Is the CCSD density matrix that of any state? Malononitrile (C₃H₂N₂) with C1–C2 at 2.5 Å, (8e, 8o)

The model geometry is C2v, with these bond lengths in Å: C1–N1, C3–N2 1.14; C1–C2, C2–C3 1.45; C2–H1, C2–H2 1.10. Angles: N1–C1–C2 180°, C2–C3–N2 180°, C3–C2–C1 110°, H1–C2–C1 109°. From there C1–C2 is set to 2.5 Å, the pieces moving rigidly. H is the Coulomb Hamiltonian of 8 electrons in the 8 natural orbitals of a ¹A′ CASSCF/6-31G solution, with 13 inner orbitals (11 a′, 2 a″) kept full. This finite model is defined by its integrals in double precision, and its lower bounds say nothing about the continuum.

Orbitals (Cs labels; main atomic weights):
1 (a′): σ(C1–N1); N1 2p 64%, C1 2s 27%
2 (a″), 3 (a′): π(C1–N1); N1 2p 53%, C1 2p 47%
4 (a′): σ(C1–C2); C2 2p 35%, C1 2p 31%, C1 2s 25%
5 (a′): σ*(C1–C2); C2 2p 46%, C1 2s 22%, C1 2p 17%
6 (a′), 7 (a″): π*(C1–N1); C1 2p 53%, N1 2p 46%
8 (a′): σ*(C1–N1); C1 2p 28%, N1 2p 23%, C1 2s 20%, non-valence 10%

The determinant Φ with occupations |22220000⟩ lies at −223.3444 hartree. E is H's lowest singlet eigenvalue, in millihartree (mEh) from there, and −E will be called the correlation energy. Which positivity conditions do the CCSD moments break, and does that take the CCSD energy below E?

Energy bounds are rounded outwards (lower ones down, upper ones up), and the Hartree–Fock, MP2, CCSD and CCSD(T) energies towards E. The bounds' gaps, and the percentages that follow, come from the printed numbers.

⟨H⟩ is linear in the one- and two-electron density matrices (the moments), so its minimum under conditions that every state obeys is a lower bound, here certified in interval arithmetic. The minimizing moments are called the optimum. With annihilators a, occupations n = a†a and their total N, ⟨B†B⟩ ≥ 0 for any linear combination B of monomials aa (D), a†a† (Q) or a†a (G). For aaa (T1) or a†aa (T2), the three-electron terms cancel in ⟨B†B + BB†⟩ ≥ 0. The moments are spin-invariant, and obey the sum rules ⟨X(N − 8)⟩ = ⟨XS_z⟩ = 0 for X = 1 or a†a.

Full CI (924 ¹A′ functions) gives a state Ψ with the leading weights |22220000⟩ 0.809, |22202000⟩ 0.102, |21120110⟩ 0.017, |22020200⟩ 0.014, |20220020⟩ 0.014, |22111100⟩ 0.0068. Ψ proves E ≤ −204.697 and is numerically exact, so a lower bound's gap to that is its own slack. MP2, CCSD (iterated from the CISD amplitudes) and CCSD(T) are floating-point values for the same H, on the restricted Hartree–Fock solution that Φ relaxes to. Its HOMO–LUMO gap is 0.44 hartree. In mEh from Φ, it lies at −2.563, MP2 at −175.566, CCSD at −200.469 and CCSD(T) at −203.330.

The CCSD moments are symmetrized matrix elements between its left (Λ) and right states. They obey the sum rules and give its energy, but since the two states differ, squares need not be positive. Like the optima, they are uncertified. In this selection, n with no arrow counts both spins, and S is an orbital's spin.
rounded mean of | Ψ | CCSD | DQG+T1+T2 | DQG
n₁ | 1.978 | 1.980 | 1.977 | 1.971
n₂, n₃ | 1.927 | 1.930 | 1.924 | 1.900
n₄ | 1.762 | 1.772 | 1.761 | 1.752
n₅ | 0.242 | 0.232 | 0.244 | 0.284
n₆, n₇ | 0.074 | 0.071 | 0.076 | 0.086
n₈ | 0.016 | 0.015 | 0.017 | 0.020
a†₅↑a†₅↓a₄↓a₄↑ | −0.308 | −0.302 | −0.308 | −0.310
a†₆↑a†₆↓a₃↓a₃↑ | −0.131 | −0.129 | −0.132 | −0.141
a†₇↑a†₇↓a₂↓a₂↑ | −0.131 | −0.129 | −0.132 | −0.141
S₂·S₇ | −0.014 | −0.013 | −0.014 | −0.013
S₂·S₃ | −0.008 | −0.009 | −0.009 | −0.015

An eigenvalue is the least value of a condition's mean square over B with coefficients of norm 1. For the CCSD moments:
condition | eigenvalue | its operator B
D | −0.00057 | 0.60 a₆↓a₆↑ + 0.60 a₇↓a₇↑ − 0.46 a₅↓a₅↑ − 0.15 a₄↓a₄↑ − 0.11 a₈↓a₅↑ + …
Q | −0.00076 | 0.57 a†₄↑a†₄↓ − 0.51 a†₃↑a†₃↓ − 0.51 a†₂↑a†₂↓ − 0.22 a†₁↑a†₄↓ + 0.22 a†₁↓a†₄↑ + …
G | −0.0010 | 0.58 a†₃↑a₆↓ + 0.58 a†₂↑a₇↓ + 0.51 a†₄↑a₅↓ − 0.12 a†₅↑a₄↓ + 0.10 a†₄↑a₈↓ + …
T1 | −0.00011 | 0.71 a₅↑a₄↓a₄↑ + 0.46 a₈↑a₄↓a₄↑ − 0.20 a₈↑a₃↓a₃↑ − 0.20 a₈↑a₂↓a₂↑ + 0.17 a₈↑a₄↑a₁↓ + …
T2 | −0.0022 | 0.45 n₅↑a₄↑ + 0.40 n₅↓a₄↑ − 0.39 a†₄↓a₅↓a₅↑ − 0.35 n₄↓a₄↑ − 0.22 n₅↓a₅↑ + …

CCSD violates D, for example on orbitals 2, 3 [π(C1–N1)] and 6, 7 [π*(C1–N1)]. Take B₁ = a₃↓a₂↑, B₂ = a₃↑a₂↓ and B₃ = a₇↓a₆↑.
rounded mean of | Ψ | CCSD
B₁†B₁ = n₂↑n₃↓ | 0.93654 | 0.93756
B₂†B₂ = n₂↓n₃↑ | 0.93654 | 0.93756
B₃†B₃ = n₆↑n₇↓ | 0.00965 | 0.00757
B₁†B₂ = a†₂↑a†₃↓a₃↑a₂↓ | −0.00535 | −0.00571
B₁†B₃ = a†₂↑a†₃↓a₇↓a₆↑ | −0.03450 | −0.03593
B₂†B₃ = a†₂↓a†₃↑a₇↓a₆↑ | 0.08086 | 0.07821
For B = B₁ − 2B₂ + 22B₃, the last column gives ⟨B†B⟩ = 0.93756 + 4×0.93756 + 484×0.00757 + 4×0.00571 − 44×0.03593 − 88×0.07821 = −0.08888, against 0.74102 in Ψ.

CCSD violates Q, for example on orbitals 1 [σ(C1–N1)], 2 [π(C1–N1)] and 7 [π*(C1–N1)]. Take B₁ = a†₇↑a†₇↓, B₂ = a†₂↑a†₂↓ and B₃ = a†₁↑a†₁↓.
rounded mean of | Ψ | CCSD
B₁†B₁ = (1−n₇↑)(1−n₇↓) = 1 − n₇↑ − n₇↓ + n₇↑n₇↓ | 0.94573 | 0.94743
B₂†B₂ = (1−n₂↑)(1−n₂↓) = 1 − n₂↑ − n₂↓ + n₂↑n₂↓ | 0.01920 | 0.01768
B₃†B₃ = (1−n₁↑)(1−n₁↓) = 1 − n₁↑ − n₁↓ + n₁↑n₁↓ | 0.00280 | 0.00252
B₁†B₂ = a₇↓a₇↑a†₂↑a†₂↓ = a†₂↑a†₂↓a₇↓a₇↑ | −0.13067 | −0.12940
B₁†B₃ = a₇↓a₇↑a†₁↑a†₁↓ = a†₁↑a†₁↓a₇↓a₇↑ | −0.01717 | −0.01688
B₂†B₃ = a₂↓a₂↑a†₁↑a†₁↓ = a†₁↑a†₁↓a₂↓a₂↑ | 0.00322 | 0.00318
For B = B₁ + 8B₂ − 3B₃, the last column gives ⟨B†B⟩ = 0.94743 + 64×0.01768 + 9×0.00252 − 16×0.12940 + 6×0.01688 − 48×0.00318 = −0.02013, against 0.05747 in Ψ.

CCSD violates G, for example on orbitals 2, 3 [π(C1–N1)] and 6, 7 [π*(C1–N1)]. Take B₁ = a†₆↑a₂↓, B₂ = a†₇↑a₃↓ and B₃ = a†₃↑a₇↓.
rounded mean of | Ψ | CCSD
B₁†B₁ = n₂↓(1−n₆↑) = n₂↓ − n₂↓n₆↑ | 0.93523 | 0.93626
B₂†B₂ = n₃↓(1−n₇↑) = n₃↓ − n₃↓n₇↑ | 0.93523 | 0.93626
B₃†B₃ = (1−n₃↑)n₇↓ = n₇↓ − n₃↑n₇↓ | 0.00872 | 0.00653
B₁†B₂ = a†₂↓a₆↑a†₇↑a₃↓ = −a†₂↓a†₇↑a₆↑a₃↓ | 0.00242 | 0.00248
B₁†B₃ = a†₂↓a₆↑a†₃↑a₇↓ = a†₂↓a†₃↑a₇↓a₆↑ | 0.08086 | 0.07821
B₂†B₃ = a†₃↓a₇↑a†₃↑a₇↓ = −a†₃↑a†₃↓a₇↓a₇↑ | 0.01533 | 0.01528
For B = 4B₁ + B₂ − 44B₃, the last column gives ⟨B†B⟩ = 16×0.93626 + 0.93626 + 1936×0.00653 + 8×0.00248 − 352×0.07821 − 88×0.01528 = −0.29622, against 2.98843 in Ψ.

The lower bounds L are:
conditions | L | gap over −E | seconds
DQ | −1200.585 | 487% | 0.2
DQG | −226.927 | 11% | 0.3
DQG+T1 | −213.332 | 4.2% | 0.7
DQG+T1+T2 | −206.231 | 0.75% | 5.7
Each comes with an identity ⟨H⟩ − L = a sum of squares, which holds for any moments that obey the sum rules. Split by condition, the certificates found give, in mEh:
certificate | moments | D | Q | G | T1 | T2 | rounding | ⟨H⟩ − L
DQ | Ψ | 478.013 | 517.874 | – | – | – | 0.001 | 995.888
DQ | CCSD | 478.974 | 521.142 | – | – | – | 0.000 | 1000.116
DQG | Ψ | 3.721 | 2.065 | 16.442 | – | – | 0.002 | 22.230
DQG | CCSD | 3.786 | 1.869 | 20.803 | – | – | 0.000 | 26.458
DQG+T1 | Ψ | 0.537 | 0.241 | 4.163 | 3.691 | – | 0.003 | 8.635
DQG+T1 | CCSD | 0.258 | 0.236 | 8.323 | 4.046 | – | 0.000 | 12.863
DQG+T1+T2 | Ψ | 0.028 | 0.033 | 0.600 | 0.033 | 0.837 | 0.003 | 1.534
DQG+T1+T2 | CCSD | 0.102 | 0.025 | 2.994 | 0.072 | 2.568 | 0.001 | 5.762

CCSD is at least 4.228 mEh above E (about 2.1% of −E), although no state has its moments. CCSD(T) is at least 1.367 mEh above E (about 0.67% of −E). MP2 is at least 29.131 mEh above E (about 14% of −E).